Bounds on ground-state correlations in the Kondo lattice model on the chain at n = 1/3

Spin-½ electrons move on an infinite one-dimensional lattice. Each site i also has a localized spin ½, labelled i′. The bonds are j–(j+1). Each site has two bonds.

  H = −Σ_bonds t T_ij + Σ_sites J_K S_i·S_i′,

with T_ij = Σ_σ (c†_iσ c_jσ + h.c.), n_i = n_i↑ + n_i↓ and S_i the spin at i. Here t = 1 and J_K = −4. There are n = 1/3 electrons per site, and e is the ground-state energy per site. What can be proved about ⟨S_0·S_0′⟩ and ⟨T_01⟩ and about other local means, in any ground state averaged over the translations and point symmetries of H?

Bounds and proved ranges are rounded outwards (lower ends down, upper ends up), and a tiny safety margin can shift even round values. Percentages and ratios come from the printed numbers.

Averaging also over spin rotations changes none of the means bounded here. The state's expectation values (moments) have the given density, and obey four more kinds of constraint. Minimizing and maximizing a mean over all symmetric moments that do so is a semidefinite program, whose dual certifies the range.

Positivity: ⟨O†O⟩ ≥ 0 for every O on one bond, and for all linear combinations of the following. Operators are taken from windows: those of radius 0 to 3, counted in bonds, around the site 0 hold 1, 3, 5 and 7 sites. The largest supplies c_i; {b_i, S_i′ c_i}. That of radius 2 supplies S_i; {n_i, n_i², S_i S_i′}; c_i c_i; c†_i c_j; c_i c_j; ñ_i c_j; S_i c_j; c†_i c_j c_j; S_i S_j; c†_i c_j c_k; ñ_i c_l. Here a pair i, j is a bond; a triple i, j, k is any three connected sites; l is two bonds from i; ñ_i = n_i − 1; b_iσ = (2n_i,−σ − 1)c_iσ. Adjoints and all spin components are included, and an index may be primed. These involve 721 moments and give e ≥ −0.9195.

Energy: a ground state lies below every trial state. Uncorrelated sites, filled at random so as to minimize just the on-site terms, have energy −1/3. A Fermi sea among frozen local spins (a net spin of 0.67 per site) gives e ≤ −0.8846. Matrix-product states of bond dimension 12, 40 and 100 give e ≤ −0.8844, −0.8852 and −0.8866. So the moments' energy is held below −0.8866.

Stationarity: ⟨[H, O]⟩ = 0 for every number-conserving O. A search among O of low degree gave 16 independent equations with no new moments, raising the bound to −0.9190.

Stability: the state is a ground state of H − μN for some chemical potential μ, so ⟨O†[H − μN, O]⟩ ≥ 0. This is imposed for linear combinations of one-site operators from the window of radius 2. Since μ is unknown, they have to conserve N. For Hermitian O it is the sum rule ⟨[O, [H, O]]⟩ ≥ 0, and with d_i = n_i↑ n_i↓ and X_ij = Σ_σ (c†_iσ c_jσ + h.c.) n_i,−σ:
  O = n_0 gives 2⟨T_01⟩ ≥ 0;
  O = d_0 gives 2⟨X_01⟩ ≥ 0;
  O = Sᶻ_0 gives (8/3)⟨S_0·S_0′⟩ + 0.5⟨T_01⟩ ≥ 0.

The table has the proved ranges as constraints are added, and then as some are weakened again.
constraints | ⟨S_0·S_0′⟩ | ⟨T_01⟩ | seconds
single bonds and energy | 0.0549 to 0.0834 | 0.553 to 0.667 | <0.1
positivity and energy | 0.0643 to 0.0834 | 0.553 to 0.630 | 3
+ stationarity | 0.0690 to 0.0834 | 0.553 to 0.611 | 3
+ stability | 0.0690 to 0.0834 | 0.553 to 0.611 | 3
no energy ceiling | −0.0001 to 0.0834 | −0.001 to 0.611 | 2
no energy ceiling and no stability | −0.2487 to 0.0834 | −0.619 to 0.611 | 3
For ⟨S_0·S_0′⟩, stationarity narrows the range by 25%. With no ceiling it is 5.8 times as wide, and there stability cuts 75% of the range. For ⟨T_01⟩, stationarity narrows the range by 25%. With no ceiling it is 11 times as wide, and there stability cuts 50% of the range.

With all constraints, and P_ij = c†_i↑ c†_i↓ c_j↓ c_j↑ + h.c., the proved ranges are these, beside uncertified values.
mean | bonds apart | proved range | best trial state | mean field
⟨d_0⟩ | 0 | 0.000 to 0.020 | 0.004 | 0.000
⟨T_01⟩ | 1 | 0.553 to 0.611 | 0.566 | 0.551
⟨T_02⟩ | 2 | 0.259 to 0.547 | 0.342 | 0.276
⟨T_03⟩ | 3 | −0.093 to 0.460 | 0.122 | 0.000
⟨S_0·S_0′⟩ | 0 | 0.0690 to 0.0834 | 0.0801 | 0.0833
⟨S_0·S_1⟩ | 1 | −0.038 to 0.012 | −0.003 | 0.009
⟨S_0′·S_1′⟩ | 1 | −0.151 to 0.250 | 0.213 | 0.250
⟨S_0′·S_2′⟩ | 2 | −0.604 to 0.250 | 0.135 | 0.250
⟨S_0·S_2⟩ | 2 | −0.068 to 0.027 | 0.0004 | 0.023
⟨S_0′·S_3′⟩ | 3 | −0.708 to 0.250 | 0.059 | 0.250
⟨S_0·S_3⟩ | 3 | −0.120 to 0.115 | 0.001 | 0.028
⟨n_0 n_1⟩ | 1 | 0.014 to 0.080 | 0.039 | 0.035
⟨n_0 n_2⟩ | 2 | 0.039 to 0.129 | 0.087 | 0.092
⟨n_0 n_3⟩ | 3 | 0.016 to 0.185 | 0.108 | 0.111
⟨P_01⟩ | 1 | −0.013 to 0.038 | 0.006 | 0.000
⟨P_02⟩ | 2 | −0.021 to 0.039 | 0.004 | 0.000

The sign of the spin correlation is ferromagnetic for ⟨S_0·S_0′⟩, and left open for ⟨S_0·S_1⟩, ⟨S_0′·S_1′⟩, ⟨S_0′·S_2′⟩, ⟨S_0·S_2⟩, ⟨S_0′·S_3′⟩ and ⟨S_0·S_3⟩. The ranges exclude the mean-field value of ⟨T_01⟩. The energy itself is known to 5.9% of the 0.5533 gained over the uncorrelated sites: −0.9190 ≤ e ≤ −0.8866.